The anatomy of a DQG certificate for PH₂⁻ with H1–P–H2 at 150°, (8e, 6o)

The model geometry is C2v, with these bond lengths in Å: each P–H 1.45. Angle: H1–P–H2 91°. From there the angle H1–P–H2 is set to 150°. H is the Coulomb Hamiltonian of 8 electrons in the 6 natural orbitals of a ¹A₁ CASSCF/cc-pVTZ solution, with 5 inner orbitals (3 a₁, 1 b₁, 1 b₂) kept full. This finite model is defined by its integrals in double precision, and its lower bounds say nothing about the continuum.

Orbitals (C2v labels; main atomic weights):
1 (a₁): on P; P 3s 69%, P 3p 22%
2 (b₁): P 3pπ
3 (b₂): σ(P–H); H 1s 53%, P 3p 46%
4 (a₁): σ(P–H); P 3p 51%, H 1s 41%
5 (a₁): σ*(P–H); H 1s 51%, P 3p 25%
6 (b₂): σ*(P–H); P 3p 53%, H 1s 45%

The determinant Φ with occupations |222200⟩ lies at −341.7978 hartree. E is H's lowest singlet eigenvalue, in millihartree (mEh) from there, and −E will be called the correlation energy. Which spin and symmetry blocks of the D, Q and G conditions carry the lower bound, and which squares hold its slack?

Energy bounds are rounded outwards (lower ones down, upper ones up). The gaps and percentages that follow come from the printed numbers, except the channels' shares in Φ and Ψ, which are rounded to add up to 100%.

⟨H⟩ is linear in the one- and two-electron density matrices (the moments), so its minimum under conditions that every state obeys is a lower bound, here certified in interval arithmetic. The minimizing moments are called the optimum. With annihilators a, occupations n = a†a and their total N, ⟨B†B⟩ ≥ 0 for any linear combination B of monomials aa (D), a†a† (Q) or a†a (G). For aaa (T1) or a†aa (T2), the three-electron terms cancel in ⟨B†B + BB†⟩ ≥ 0. T2′ is ⟨B†B + CC†⟩ ≥ 0, where C is of type a†aa and B adds single annihilators to it. The moments are spin-invariant, and obey the sum rules ⟨X(N − 8)⟩ = ⟨XS_z⟩ = 0 for X = 1 or a†a. So the 8 electrons form 10 singlet and 18 triplet pairs, and the 4 holes 3 and 3. The singlet operators are P(p,q) = (a_p↑a_q↓ + a_q↑a_p↓)/√2, P(p,p) = a_p↑a_p↓ and C(p,q) = (a†_p↑a_q↑ + a†_p↓a_q↓)/√2, and the triplets are represented by R(p,q) = a_p↑a_q↑ and M(p,q) = a†_p↑a_q↓. Each condition thus splits into a singlet and a triplet channel, which are matrices with a row for each operator.

Full CI (37 ¹A₁ functions) gives a state Ψ with the leading weights |222200⟩ 0.962, |221111⟩ 0.012, |222020⟩ 0.011, |220220⟩ 0.0085, |220202⟩ 0.0022, |202220⟩ 0.0014 and occupations 1.998, 1.997, 1.965, 1.963, 0.056, 0.021. Ψ proves E ≤ −39.1203 and is numerically exact, so a lower bound's gap to that is its own slack. DQG gives E ≥ −40.423 in 0.1 s, a gap of 1.3027 mEh, or 3.3% of the correlation energy.

The multipliers found write H − L = Σ w B†B, with L the bound and w ≥ 0 in mEh, up to the sum rules and the spin average. So in Φ the squares add up to −L = 40.423 mEh. These are the largest, with the leading terms of each normalized B (all such details are uncertified).
block | terms of B that annihilate Φ | its other terms | w | ⟨B†B⟩ in Φ | product
G triplet A₁ | 0.58 M(4,5) + 0.52 M(3,6) + 0.41 M(1,5) + … | −0.10 M(5,4) − 0.06 M(6,3) | 615 | 0.013 | 8.00
G singlet A₁ | 0.84 C(3,6) + 0.47 C(4,5) + 0.24 C(1,5) + … | 0.09 C(5,4) + 0.07 C(6,3) + 0.04 C(3,3) − 0.03 C(1,1) + 0.03 C(5,1) + … | 513 | 0.014 | 7.18
G singlet B₂ | 0.56 C(1,6) − 0.42 C(5,6) − 0.41 C(3,5) + … | −0.07 C(5,3) − 0.03 C(6,4) + 0.03 C(6,1) | 765 | 0.0073 | 5.58
G triplet B₂ | 0.65 M(3,5) + 0.59 M(4,6) + 0.31 M(1,6) + … | −0.09 M(5,3) − 0.05 M(6,4) − 0.02 M(6,1) | 421 | 0.011 | 4.63
That is 63% of the sum.

In Ψ they add up to the gap, and the bound would be exact if every B annihilated Ψ. These are the largest there.
block | terms of B that annihilate Φ | its other terms | w | ⟨B†B⟩ in Ψ | product
G singlet B₂ | 0.56 C(1,6) − 0.42 C(5,6) − 0.41 C(3,5) + … | −0.07 C(5,3) − 0.03 C(6,4) + 0.03 C(6,1) | 765 | 0.00029 | 0.222
G singlet B₂ | 0.52 C(5,6) − 0.52 C(4,6) − 0.49 C(3,5) + … | −0.09 C(5,3) − 0.05 C(6,4) + 0.02 C(6,1) | 258 | 0.00071 | 0.183
G triplet B₂ | 0.65 M(3,5) + 0.59 M(4,6) + 0.31 M(1,6) + … | −0.09 M(5,3) − 0.05 M(6,4) − 0.02 M(6,1) | 421 | 0.00020 | 0.0842
Q triplet B₂ | 0.71 R†(3,5) + 0.58 R†(1,6) + 0.37 R†(4,6) + … | none above 0.01 | 596 | 0.00014 | 0.0834
That is 44% of the sum.

Each channel's share of those two sums, over all its squares before rounding, and the bound without it:
channel | rows | in Φ | in Ψ | E ≥ without it | factor on the gap
D singlet | 21 | 7% | 9% | −41.18 | ×1.58
D triplet | 15 | < 1% | < 1% | −40.423 | ×1.00
Q singlet | 21 | 17% | 13% | −44.75 | ×4.32
Q triplet | 15 | < 1% | 15% | −41.117 | ×1.53
G singlet | 36 | 42% | 44% | −50.63 | ×8.84
G triplet | 36 | 34% | 19% | −41.23 | ×1.62

Without the G singlet, the optimum violates G, for example on orbitals 1 [on P], 3, 4 [σ(P–H)] and 5, 6 [σ*(P–H)]. Take B₁ = a†₅↑a₃↑, B₂ = a†₁↑a₆↑ and B₃ = a†₄↓a₆↓.
rounded mean of | Ψ | optimum
B₁†B₁ = n₃↑(1−n₅↑) = n₃↑ − n₃↑n₅↑ | 0.9671 | 0.9633
B₂†B₂ = (1−n₁↑)n₆↑ = n₆↑ − n₁↑n₆↑ | 0.0009 | 0.0076
B₃†B₃ = (1−n₄↓)n₆↓ = n₆↓ − n₄↓n₆↓ | 0.0044 | 0.0052
B₁†B₂ = a†₃↑a₅↑a†₁↑a₆↑ = −a†₁↑a†₃↑a₆↑a₅↑ | 0.0172 | 0.0841
B₁†B₃ = a†₃↑a₅↑a†₄↓a₆↓ = a†₃↑a†₄↓a₆↓a₅↑ | −0.0576 | −0.0609
B₂†B₃ = a†₆↑a₁↑a†₄↓a₆↓ = −a†₄↓a†₆↑a₆↓a₁↑ | −0.0011 | 0.0011
For B = B₁ − 5B₂ + 5B₃, the last column gives ⟨B†B⟩ = 0.9633 + 25×0.0076 + 25×0.0052 − 10×0.0841 − 10×0.0609 − 50×0.0011 = −0.2217, against 0.4066 in Ψ.

Without the Q singlet, the optimum violates Q, for example on orbitals 4 [σ(P–H)] and 5 [σ*(P–H)]. Take B₁ = a†₅↑a†₅↓ and B₂ = a†₄↑a†₄↓.
rounded mean of | Ψ | optimum
B₁†B₁ = (1−n₅↑)(1−n₅↓) = 1 − n₅↑ − n₅↓ + n₅↑n₅↓ | 0.965 | 0.958
B₂†B₂ = (1−n₄↑)(1−n₄↓) = 1 − n₄↑ − n₄↓ + n₄↑n₄↓ | 0.012 | 0.002
B₁†B₂ = a₅↓a₅↑a†₄↑a†₄↓ = a†₄↑a†₄↓a₅↓a₅↑ | −0.104 | −0.116
In the last column the cross term's size exceeds the Cauchy–Schwarz limit √(0.958×0.002) = 0.044. For B = B₁ + 6B₂, ⟨B†B⟩ = 0.958 + 36×0.002 − 12×0.116 = −0.362, against 0.149 in Ψ.

Without the G triplet, the optimum violates G, for example on orbitals 3, 4 [σ(P–H)] and 5, 6 [σ*(P–H)]. Take B₁ = a†₆↑a₃↓, B₂ = a†₅↑a₄↓ and B₃ = a†₄↑a₅↓.
rounded mean of | Ψ | optimum
B₁†B₁ = n₃↓(1−n₆↑) = n₃↓ − n₃↓n₆↑ | 0.9779 | 0.9803
B₂†B₂ = n₄↓(1−n₅↑) = n₄↓ − n₄↓n₅↑ | 0.9685 | 0.9700
B₃†B₃ = (1−n₄↑)n₅↓ = n₅↓ − n₄↑n₅↓ | 0.0147 | 0.0174
B₁†B₂ = a†₃↓a₆↑a†₅↑a₄↓ = −a†₃↓a†₅↑a₆↑a₄↓ | 0.0087 | 0.0073
B₁†B₃ = a†₃↓a₆↑a†₄↑a₅↓ = −a†₃↓a†₄↑a₆↑a₅↓ | 0.0576 | 0.0640
B₂†B₃ = a†₄↓a₅↑a†₄↑a₅↓ = −a†₄↑a†₄↓a₅↓a₅↑ | 0.1038 | 0.1189
For B = B₁ + 2B₂ − 14B₃, the last column gives ⟨B†B⟩ = 0.9803 + 4×0.9700 + 196×0.0174 + 4×0.0073 − 28×0.0640 − 56×0.1189 = −0.1505, against 0.3423 in Ψ.

Without the D singlet, the optimum violates D, for example on orbitals 3 [σ(P–H)] and 6 [σ*(P–H)]. Take B₁ = a₃↓a₃↑ and B₂ = a₆↓a₆↑.
rounded mean of | Ψ | optimum
B₁†B₁ = n₃↑n₃↓ | 0.9758 | 0.9780
B₂†B₂ = n₆↑n₆↓ | 0.0037 | 0.0033
B₁†B₂ = a†₃↑a†₃↓a₆↓a₆↑ | −0.0470 | −0.0628
In the last column the cross term's size exceeds the Cauchy–Schwarz limit √(0.9780×0.0033) = 0.0568. For B = B₁ + 13B₂, ⟨B†B⟩ = 0.9780 + 169×0.0033 − 26×0.0628 = −0.0971, against 0.3791 in Ψ.

Without the Q triplet, the optimum violates Q, for example on orbitals 2 [P 3pπ] and 4 [σ(P–H)]. For B = a†₂↑a†₄↑, B†B = (1−n₂↑)(1−n₄↑) = 1 − n₂↑ − n₄↑ + n₂↑n₄↑ has the rounded mean 0.0000 in Ψ, but −0.0010 in that optimum.

Dropping a single symmetry block of G gives these lower bounds, and factors on the gap.
symmetry | rows | singlet | triplet
A₁ | 14 | −43.56 (×3.41) | −41.047 (×1.48)
A₂ | 4 | −40.462 (×1.03) | −40.424 (×1.00)
B₁ | 6 | −40.423 (×1.00) | −40.423 (×1.00)
B₂ | 12 | −47.52 (×6.45) | −40.858 (×1.33)

Adding three-index channels to DQG, one at a time:
added | rows | E ≥ | gap closed | seconds
T1 doublet | 70 | −39.692 | 56% | 0.2
T1 quartet | 20 | −40.423 | 0% | 0.2
T2′ doublet | 222 | −39.1282 | 99.4% | 0.5
T2′ quartet | 90 | −39.358 | 82% | 0.2
all four | 402 | −39.1273 | 99.5% | 0.6